Stacking of close-packed layers, with J₁, J₂, J₃ and K

An infinite stack of close-packed layers has each layer in position A, B or C, unlike the one below. Let σᵢ = +1 if the step to layer i is A→B, B→C or C→A, and −1 otherwise. The energy is the sum over i of w = −J₁σᵢ₋₁σᵢ − J₂σᵢ₋₂σᵢ − J₃σᵢ₋₃σᵢ − Kσᵢ₋₄σᵢ₋₃σᵢ₋₁σᵢ. Bound the least energy per layer, E₀, over all sequences, for (J₁, J₂, J₃, K) = (3, 1, −2, −2), (3, −1, −3, −2) and (−3, −1, 1, −1).

Call a layer h if its two neighbours have the same position, and c otherwise. Then σ changes sign exactly at the h layers, so the letters fix every term. A sequence is a walk v → v′ on 8 states, the last three symbols, and w(x) is the cost of appending x. For any function u, u(v′) − u(v) telescopes, so E₀ ≥ min [w + u(v′) − u(v)] over all steps. Any cycle's mean cost is an upper bound, and the best u reaches the minimum mean cycle.

For (3, 1, −2, −2), no step is cheaper than appending c to hhc, so E₀ ≥ −3 − 1 − 2 − 2 = −8. Howard's policy iteration chooses one step p from each state, at first the cheapest. It keeps the best cycle, reroutes the states that miss it, and solves u(v) = w − (cycle mean) + u(v′) along p. The next round takes the steps of least w + u(v′). The table gives each round's p, after rerouting, and its u.

v | w(c) | w(h) | p₁ | u₁ | p₂ | u₂ | p₃ | u₃ | p₄ | u₄
ccc | 0 | 0 | c | 0 | h | 6/5 | h | 0 | h | 0
cch | −2 | 2 | c | −10 | h | 0 | h | −7/3 | c | −5/2
chc | −4 | 4 | c | −8 | c | 12/5 | c | −10/3 | c | −3
chh | 2 | −2 | h | −16 | h | −16/5 | h | −20/3 | h | −6
hcc | −4 | 4 | c | −4 | h | 26/5 | c | −5/3 | c | −3/2
hch | −6 | 6 | c | −14 | c | −12/5 | c | −7 | c | −13/2
hhc | −8 | 8 | c | −12 | c | −8/5 | c | −22/3 | c | −7
hhh | −2 | 2 | c | −14 | c | −12/5 | c | −7 | c | −13/2

Gaps are relative to the full range of the energy per layer, from the minimum to the maximum mean cycle, 47/6.
Round 1: repeating (c) = 3C gives E₀ ≤ 0. The worst step, ccc → cch, gives E₀ ≥ −10, a gap of 128%.
Round 2: repeating (hhcch) = 10H gives E₀ ≤ −6/5. The worst step, hcc → ccc, gives E₀ ≥ −4 + 6/5 − 26/5 = −8, a gap of 87%.
Round 3: repeating (hhhccc) = 12H gives E₀ ≤ −7/3. The worst step, cch → chc, gives E₀ ≥ −2 − 10/3 + 7/3 = −3, a gap of 8.5%.
Round 4: repeating (hccc) = 8H gives E₀ ≤ −5/2. Take u = u₄. Then no excess Δ = w + u(v′) − u(v) + 5/2 is negative:

v | u | Δ(c) | Δ(h)
ccc | 0 | 5/2 | 0
cch | −5/2 | 0 | 1
chc | −3 | 0 | 3
chh | −6 | 7/2 | 0
hcc | −3/2 | 0 | 11/2
hch | −13/2 | 0 | 9
hhc | −7 | 0 | 11
hhh | −13/2 | 0 | 9/2

Δ vanishes along cch → chc → hcc → ccc → cch, which repeats (ccch), the polytype 8H with layers ABCABACB, so E₀ = (J₃ − J₁)/2 = −5/2. No other cycle ties. A cheapest fault, …(ccch) hhccch (ccch)…, pays 1 on cch → chh. Now vary J₂ alone. As E₀ is concave, certificates at the crossings and limits (not shown) prove the whole table.

a ground state | E₀ | range
(ch) = 4H | J₂ − 2 | J₂ ≤ −1/2
(ccch) = 8H | −5/2 | −1/2 ≤ J₂ ≤ 3/2
(ccchhh) = 12H | (−6 − J₂)/3 | 3/2 ≤ J₂ ≤ 9/2
(c) = 3C | 1 − J₂ | J₂ ≥ 9/2

For (3, −1, −3, −2), no step is cheaper than appending c to hch, so E₀ ≥ −3 − 1 − 3 − 2 = −9.

v | w(c) | w(h) | p₁ | u₁
ccc | 3 | −3 | h | 0
cch | −5 | 5 | c | 0
chc | −3 | 3 | c | 2
chh | 1 | −1 | h | 0
hcc | −1 | 1 | c | 2
hch | −9 | 9 | c | −4
hhc | −7 | 7 | c | −2
hhh | −3 | 3 | c | −2

Round 1: repeating (hccc) = 8H gives E₀ ≤ −3. Take u = u₁. Then no excess Δ = w + u(v′) − u(v) + 3 is negative:

v | u | Δ(c) | Δ(h)
ccc | 0 | 6 | 0
cch | 0 | 0 | 8
chc | 2 | 0 | 0
chh | 0 | 2 | 0
hcc | 2 | 0 | 2
hch | −4 | 0 | 16
hhc | −2 | 0 | 8
hhh | −2 | 0 | 6

Δ vanishes along hch → chc → hch, which repeats (ch), the polytype 4H with layers ABCB, so E₀ = J₂ + K = −3. Other cycles, such as (ccch) = 8H, have no excess either. In all, 6 steps on 5 states lie on such cycles. The largest eigenvalue of their adjacency matrix is the root 1.2720 of x⁴ − x² − 1, whose logarithm, 0.241, is the residual entropy per layer. Now vary J₂ alone.

a ground state | E₀ | range
(ch) = 4H | J₂ − 2 | J₂ ≤ −1
(ccch) = 8H | −3 | −1 ≤ J₂ ≤ 3
(ccchhh) = 12H | (−6 − J₂)/3 | 3 ≤ J₂ ≤ 6
(c) = 3C | 2 − J₂ | J₂ ≥ 6

For (−3, −1, 1, −1), no step is cheaper than appending h to chc, so E₀ ≥ −3 − 1 − 1 − 1 = −6.

v | w(c) | w(h) | p₁ | u₁
ccc | 4 | −4 | h | −4
cch | 4 | −4 | h | −2
chc | 6 | −6 | h | −4
chh | 2 | −2 | h | 0
hcc | 2 | −2 | h | −2
hch | 2 | −2 | h | 0
hhc | 4 | −4 | h | −2
hhh | 0 | 0 | c | 0

Round 1: repeating (hchh) = 8H gives E₀ ≤ −2. Take u = u₁. Then no excess Δ = w + u(v′) − u(v) + 2 is negative:

v | u | Δ(c) | Δ(h)
ccc | −4 | 6 | 0
cch | −2 | 4 | 0
chc | −4 | 10 | 0
chh | 0 | 2 | 0
hcc | −2 | 2 | 0
hch | 0 | 0 | 0
hhc | −2 | 6 | 0
hhh | 0 | 0 | 2

Δ vanishes along hch → chc → hch, which repeats (ch), the polytype 4H with layers ABCB, so E₀ = J₂ + K = −2. Other cycles, such as (chhh) = 8H, have no excess either. In all, 6 steps on 5 states lie on such cycles. The largest eigenvalue of their adjacency matrix is the root 1.2720 of x⁴ − x² − 1, whose logarithm, 0.241, is the residual entropy per layer. Now vary J₃ alone.

a ground state | E₀ | range
(h) = 2H | J₃ − 1 | J₃ ≤ −1
(ch) = 4H | −2 | −1 ≤ J₃ ≤ 1
(chhh) = 8H | (−3 − J₃)/2 | 1 ≤ J₃ ≤ 7/3
(chh) = 9R | (−1 − 3J₃)/3 | J₃ ≥ 7/3